An electron and a repulsive charge in a spherical cavity with a Robin wall: Temple and Lehmann bounds

In effective atomic units, H = −½∇² + 1/r acts in the 3D continuum region r < 6, with ∂ψ/∂r = −0.25ψ at r = 6. Enclose E, the lowest level with ℓ = 0. Levels are counted within that sector.

Bounds, including intermediate ones, are rounded outwards (lower ones down, upper ones up). Gaps and percentages come from the printed numbers.

If E < ρ ≤ E₂, the second level, then (H − E)(H − ρ) ≥ 0. That gives Temple's E ≥ ⟨H⟩ − variance/(ρ − ⟨H⟩) whenever ⟨H⟩ < ρ. Since 1/r ≥ 1/6, and the second level without it is at least 0.3221, E₂ ≥ 0.4887. Rounding down, take ρ = 0.48.

Put r = 6x and write the radial function as f(x). On 0 < x < 1,
  Hf = [−x f″ − 2f′ + 12f]/(72x).
The measure is x² dx, and f needs f′(1) = −(3/2)f(1). The first three basis functions are
  f₁ = 5 − 3x,  Hf₁ = (11/12)/x − 1/2
  f₂ = 7x − 5x²,  Hf₂ = −(7/36)/x + 19/12 − (5/6)x
  f₃ = 9x² − 7x³,  Hf₃ = −3/4 + (8/3)x − (7/6)x²
i, j | ⟨fᵢ, fⱼ⟩ | ⟨fᵢ, Hfⱼ⟩ | ⟨Hfᵢ, Hfⱼ⟩
1, 1 | 79/30 | 11/12 | 67/144
1, 2 | 41/20 | 89/144 | 157/864
2, 2 | 179/105 | 109/216 | 11/72
1, 3 | 5/3 | 37/80 | 121/1080
2, 3 | 81/56 | 101/240 | 1567/12960
3, 3 | 319/252 | 91/240 | 253/2160

Alone, f₁ has ⟨H⟩ = 55/158 ≈ 0.348 and variance 0.05551. Subtracting 0.05551/0.132 ≈ 0.421 gives E ≥ −0.073.
The 2×2 secular equation 41616ε² − 51896ε + 11697 = 0 has roots 0.29535 and 0.95168 (rounded up), so E ≤ 0.29535. Lehmann's vector, which maximizes the Temple bound, is near
  f = f₁ + 8f₂ = 5 + 53x − 40x²,
  Hf = −(23/36)/x + 73/6 − (20/3)x,
with ⟨H⟩ = 162925/546354 ≈ 0.29820 and variance 0.002057. Subtracting 0.002057/0.1818 ≈ 0.01131 gives E ≥ 0.2868.
The 3×3 secular equation 216288ε³ − 638512ε² + 474768ε − 89901 = 0 has roots 0.29409, 0.73495 and 1.9232 (rounded up), so E ≤ 0.29409. Lehmann's vector is near
  f = f₁ + 5f₂ + 6f₃ = 5 + 32x + 29x² − 42x³,
  Hf = −(1/18)/x + 35/12 + (71/6)x − 7x²,
with ⟨H⟩ = 121268/412227 ≈ 0.294178 and variance 1.938e-4. Subtracting 1.938e-4/0.1858 ≈ 0.001043 gives E ≥ 0.29313.

More polynomials close the gap, which is given relative to Δ = E₂ − E ≈ 0.437:
functions | Ritz upper | Temple with Ritz's vector | Lehmann lower | gap/Δ | seconds
1 | 0.35 | −0.08 | −0.08 | 0.98 | 0.001
2 | 0.2954 | 0.2733 | 0.2875 | 0.018 | 0.002
3 | 0.29409 | 0.29288 | 0.29324 | 0.0019 | 0.003
4 | 0.29401 | 0.29367 | 0.29384 | 3.9e-4 | 0.004
6 | 0.29399941 | 0.29399872 | 0.29399908 | 7.6e-7 | 0.006
8 | 0.29399940235 | 0.29399940199 | 0.29399940219 | 3.7e-10 | 0.01

The lower bound that each floor gives, with three functions (the last is min Hψ/ψ for a polynomial with one node):
floor | ρ | Lehmann
potential's minimum | 0.4887 | 0.293287
local energy | 0.73 | 0.293744
At ρ = 0.48, raising the lower bound from 0.29324 to 0.29399940219 closes 89% of the 3-function gap.

Local-energy bounds on the lowest level at four values of ℓ:
ℓ | lower | upper
0 | 0.29399 | 0.29400
1 | 0.34701 | 0.34702
2 | 0.44228 | 0.44229
3 | 0.57380 | 0.57381
So E lies below every level of ℓ = 1, 2 and 3.